Lower bounds from smaller clusters, for charges (+4, −1, −2, −1) of masses (10, 5, 5, 1) in a plane

Four point charges move in a continuous plane, with H = Σ pᵢ²/2mᵢ + Σᵢ<ⱼ qᵢqⱼ/rᵢⱼ and ħ = 1. Particles 1 to 4 have charges +4, −1, −2, −1 and masses 10, 5, 5, 1. E is the bottom of the spectrum, at zero total momentum. Labels such as 12 name groups of particles. Bound E by splitting H.

Bounds are rounded outwards (lower ones down, upper ones up). Gaps, and percentages of them, come from the printed numbers.

If H is split into pieces, E is at least the sum of their ground energies. An attraction −g/r with kinetic energy νk²/2, where the momentum k is conjugate to the separation, has the ground energy −2g²/ν. An isolated pair has ν = 1/mᵢ + 1/mⱼ:
attracting pairs | g | ν | energy alone
12 | 4 | 0.3 | −320/3
13 | 8 | 0.3 | −426.7
14 | 4 | 1.1 | −29.09

Drop the repulsions (23, 24, 34) and divide each particle's kinetic energy equally among its attractions. Rounded down, the pairs get ν₁₂ = ν₁₃ = 7/30; ν₁₄ = 31/30, so E ≥ −2[16/(7/30) + 64/(7/30) + 16/(31/30)] ≥ −716.7. Better, particle 1 gives all to 13. Then ν₁₂ = 0.2; ν₁₃ = 0.3; ν₁₄ = 1, and E ≥ −2[16/0.2 + 64/0.3 + 16/1] ≥ −618.7.

At zero total momentum p₁ can be eliminated, and any combination Σcₙpₙ with cⱼ − cᵢ = 1 (and c₁ = 0) is conjugate to the separation of i and j. A semidefinite program picks
k₁₂ = p₂ + 0.076p₃ + 0.217p₄, ν₁₂ = 0.278
k₁₃ = 0.264p₂ + p₃ + 0.299p₄, ν₁₃ = 0.298
k₁₄ = 0.015p₂ + 0.006p₃ + p₄, ν₁₄ = 1.06
To three decimals, Σνk² is 0.299p₂² + 0.3p₃² + 1.1p₄² + 0.2p₂·p₃ + 0.199p₂·p₄ + 0.2p₃·p₄, and twice the kinetic energy is 0.3p₂² + 0.3p₃² + 1.1p₄² + 0.2p₂·p₃ + 0.2p₂·p₄ + 0.2p₃·p₄. Unrounded, the latter minus the former is positive semidefinite. So E ≥ −2[16/0.278 + 64/0.298 + 16/1.06] ≥ −574.9.

A triple can also keep part of a repulsion. Each takes a positive part of the kinetic form, which fixes its three ν (rounded here, with their shares of the isolated values; the rest of each is spent in triples that lack that pair). Its energy is at least inf (hφ)/φ for its Hamiltonian h and any φ > 0 (Barta). Here log φ is a polynomial of 255 terms in compactified distances, and Bernstein expansions verify the infimum. With optimized shares:
123: potential −3.64/r₁₂ − 7.6/r₁₃ + 2/r₂₃, with ν₁₂ = 0.2634 (88%), ν₁₃ = 0.2851 (95%), ν₂₃ = 0.3546 (89%). Its pair 13 alone would have −405.2, and the triple is above −437.75.
124: potential −0.36/r₁₂ − 1.36/r₁₄ + 1/r₂₄, with ν₁₂ = 0.03626 (12%), ν₁₄ = 0.46615 (42%), ν₂₄ = 0.42183 (35%). Its pair 14 alone would have −7.94, and the triple is above −8.08.
134: potential −0.4/r₁₃ − 2.64/r₁₄ + 2/r₃₄, with ν₁₃ = 0.01493 (5.0%), ν₁₄ = 0.60716 (55%), ν₃₄ = 0.58754 (49%). Its pair 14 alone would have −22.96, and the triple is above −24.19.
So E ≥ −437.75 − 8.08 − 24.19 ≥ −470.1.

From above, 200 correlated Gaussians give E ≤ −466.5, in ball arithmetic. Relative to that energy:
pieces | E ≥ | gap | seconds
pairs, equal shares | −716.7 | 54% | –
pairs, tuned shares | −618.7 | 33% | –
pairs, mixed momenta | −574.9 | 23% | 0.02
triples | −470.1 | 0.77% | 41
Thus −470.1 ≤ E ≤ −466.5, from the row for triples. Triples close 97% of the gap that pairs leave.

The rest is uncertified. The triples' own trial energies add up to −466.5, so all of their gap could come from bounding them, and not from the splitting. With the repulsions dropped, the best triples would give about −571. In the Gaussian state the repulsion is 60.4 (23), 4.07 (24) and 8.60 (34), or 67% of the pairs' gap of 108.4. Each triple's mean in that state exceeds its bound. The last column is the loss, relative to |E|, of the best splitting without that triple and its copies.
triple | mean | excess, over all copies | loss without it
123 | −436.02 | 1.73 | 17%
124 | −7.71 | 0.37 | 1.2%
134 | −22.83 | 1.36 | 3.6%

The relaxations' optimal ⟨1/r⟩, beside the Gaussian state's:
pairs | coupling | pairs' optimum | triples' optimum | Gaussians
12 | −4 | 57.6 | 37 | 37.0
13 | −8 | 107 | 110 | 105
14 | −4 | 15.1 | 4.6 | 4.37
23 | +2 | dropped | 30 | 30.2
24 | +1 | dropped | 4.0 | 4.07
34 | +2 | dropped | 4.4 | 4.30